The spinless Salpeter equation for a particle of mass 1 in the tanh-regularized Coulomb potential

In the continuum in three dimensions (ħ = c = 1), H = √(p² + 1) + V(r), with V = −1.5 tanh(r)/r. Bound the lowest level E for ℓ = 0, 1 and 2. Gaps are relative to the binding energy below 1.

Bounds are rounded outwards (lower ones down, upper ones up). Gaps and other percentages come from the printed numbers.

Two local substitutes for the root give lower bounds. One is Herbst's inequality, which in the sector ℓ is |p| ≥ C/r with C = 2Γ(ℓ/2 + 1)²/Γ(ℓ/2 + ½)². It's applied after √(p² + 1) ≥ s|p| + √(1 − s²) for any s in [0, 1]. The other uses that the square root is operator monotone: for any φ(r), 1 + p² ≥ M = 1 + φ′ + (2ℓ + 2)φ/r − φ², so H ≥ V + √M if M ≥ 0. From above, the root lies below each tangent (1 + p² + μ²)/(2μ), which gives a Schrödinger operator, and Ritz's method can take it exactly in momentum space. All bounds are proved in interval arithmetic. Brackets show the gap to the best bound on the other side.

For ℓ = 0, where the binding energy is about 0.621 (uncertified):
- With C = 2/π and s = 0.6, V + 0.6C/r ≥ −0.7703, with its minimum at r ≈ 0.86, and the mass adds about 0.8000, so E ≥ 0.029 (56%).
- φ = 3.23r/(4 + r²) gives M = 1 + 9.69/(4 + r²) − 16.8929r²/(4 + r²)² and E ≥ 0.348 (5.0%), tightest at r ≈ 0 and 1.7.
- φ = 2r/(4 + r²) + 0.782r/(2 + r) gives M = 1 + 2.346/(2 + r) + 6/(4 + r²) − 0.782r/(2 + r)² − 0.611524r²/(2 + r)² − 3.128r²/((2 + r)(4 + r²)) − 8r²/(4 + r²)² and E ≥ 0.367 (1.9%), tightest at r ≈ 0.58 and 2.4.
- The best φ solves a Klein–Gordon problem: a validated node count shows 1 + p² ≥ max(0.3733 − V, 0)², so E ≥ 0.3733 (0.88%).
- The nonrelativistic tangent μ = 1 adds 1 to the level of p²/2 + V, at most −0.56117, so E ≤ 0.4389 (11%).
- The tangent μ = 1.3 adds about 1.03462 to the level of p²/2.6 + V, at most −0.63085, so E ≤ 0.4038 (4.9%).
- The radial function e^(−0.9r) has ⟨V⟩ ≈ −0.91493 and ⟨p²⟩ = 0.81, so Jensen's inequality would put its kinetic term below 1.34537. Its momentum density, ∝ p²/(p² + 0.81)⁴, gives about 1.30127, so E ≤ 0.3864 (2.1%).
- Polynomials of 4, 6 and 8 terms times e^(−1.5r) give E ≤ 0.378861, 0.378767 and 0.378757 (1.2 s).
So 0.3733 ≤ E ≤ 0.378757, a gap of 0.88%. The last Ritz step gained 0.18% of that.

For ℓ = 1, where the binding energy is about 0.300 (uncertified):
- With C = π/2 and s = 0.69, V + 0.69C/r ≥ −0.1879, with its minimum at r ≈ 1.7, and the mass adds about 0.7238, so E ≥ 0.535 (55%).
- φ = 3r/(4 + r²) gives M = 1 + 15/(4 + r²) − 15r²/(4 + r²)² and E ≥ 0.661 (13%), tightest at r ≈ 2.5.
- φ = 0.65r/(4 + r²) + 0.6953r/√(1 + r²) gives M = 1 + 3.4765/√(1 + r²) − 0.48344209r²/(1 + r²) + 3.25/(4 + r²) − 0.6953r²/(1 + r²)^(3/2) − 0.90389r²/((4 + r²)√(1 + r²)) − 1.7225r²/(4 + r²)² and E ≥ 0.6965 (1.2%), tightest at r ≈ 1.7 and 4.0.
- The best φ gives E ≥ 0.6979 (0.70%).
- The nonrelativistic tangent μ = 1 adds 1 to the level of p²/2 + V, at most −0.25736, so E ≤ 0.7427 (15%).
- The tangent μ = 1.27 adds about 1.02870 to the level of p²/2.54 + V, at most −0.31125, so E ≤ 0.7175 (6.5%).
- The radial function r e^(−0.84r) has ⟨V⟩ ≈ −0.58282 and ⟨p²⟩ = 0.7056, so Jensen's inequality would put its kinetic term below 1.30599. Its momentum density, ∝ p⁴/(p² + 0.7056)⁶, gives about 1.28334, so E ≤ 0.7006 (0.90%).
- Polynomials of 4, 6 and 8 terms times r e^(−1.2r) give E ≤ 0.700041, 0.700010 and 0.700009 (1.4 s).
So 0.6979 ≤ E ≤ 0.700009, a gap of 0.70%. The last Ritz step gained under 0.1% of that.

For ℓ = 2, where the binding energy is about 0.139 (uncertified):
- With C = 8/π and s = 0.59, V + 0.59C/r ≥ 0, with its minimum at r → ∞, and the mass adds about 0.8074, so E ≥ 0.807 (39%).
- φ = 14.5/(20 + r) gives M = 1 + 87/(r(20 + r)) − 224.75/(20 + r)² and E ≥ 0.8560 (3.6%), tightest at r ≈ 4.9.
- φ = 40/(20 + r) − 1.2867e^(−0.05r) gives M = 1 − 7.7202e^(−0.05r)/r + 0.064335e^(−0.05r) − 1.65559689e^(−0.1r) + 240/(r(20 + r)) + 102.936e^(−0.05r)/(20 + r) − 1640/(20 + r)² and E ≥ 0.8593 (1.2%), tightest at r ≈ 2.4 and 7.1.
- The best φ gives E ≥ 0.86054 (0.29%).
- The nonrelativistic tangent μ = 1 adds 1 to the level of p²/2 + V, at most −0.124392, so E ≤ 0.87561 (11%).
- The tangent μ = 1.15 adds about 1.009783 to the level of p²/2.3 + V, at most −0.142579, so E ≤ 0.86721 (4.8%).
- The radial function r² e^(−0.61r) has ⟨V⟩ ≈ −0.303283 and ⟨p²⟩ = 0.3721, so Jensen's inequality would put its kinetic term below 1.171367. Its momentum density, ∝ p⁶/(p² + 0.3721)⁸, gives about 1.164719, so E ≤ 0.86144 (0.65%).
- Polynomials of 4, 6 and 8 terms times r² e^(−r) give E ≤ 0.861677, 0.860975 and 0.860945 (1 s).
So 0.86054 ≤ E ≤ 0.860945, a gap of 0.29%. The last Ritz step gained 7.4% of that.

The step from ℓ = 0 to ℓ = 1 is therefore between 0.3191 and 0.3268.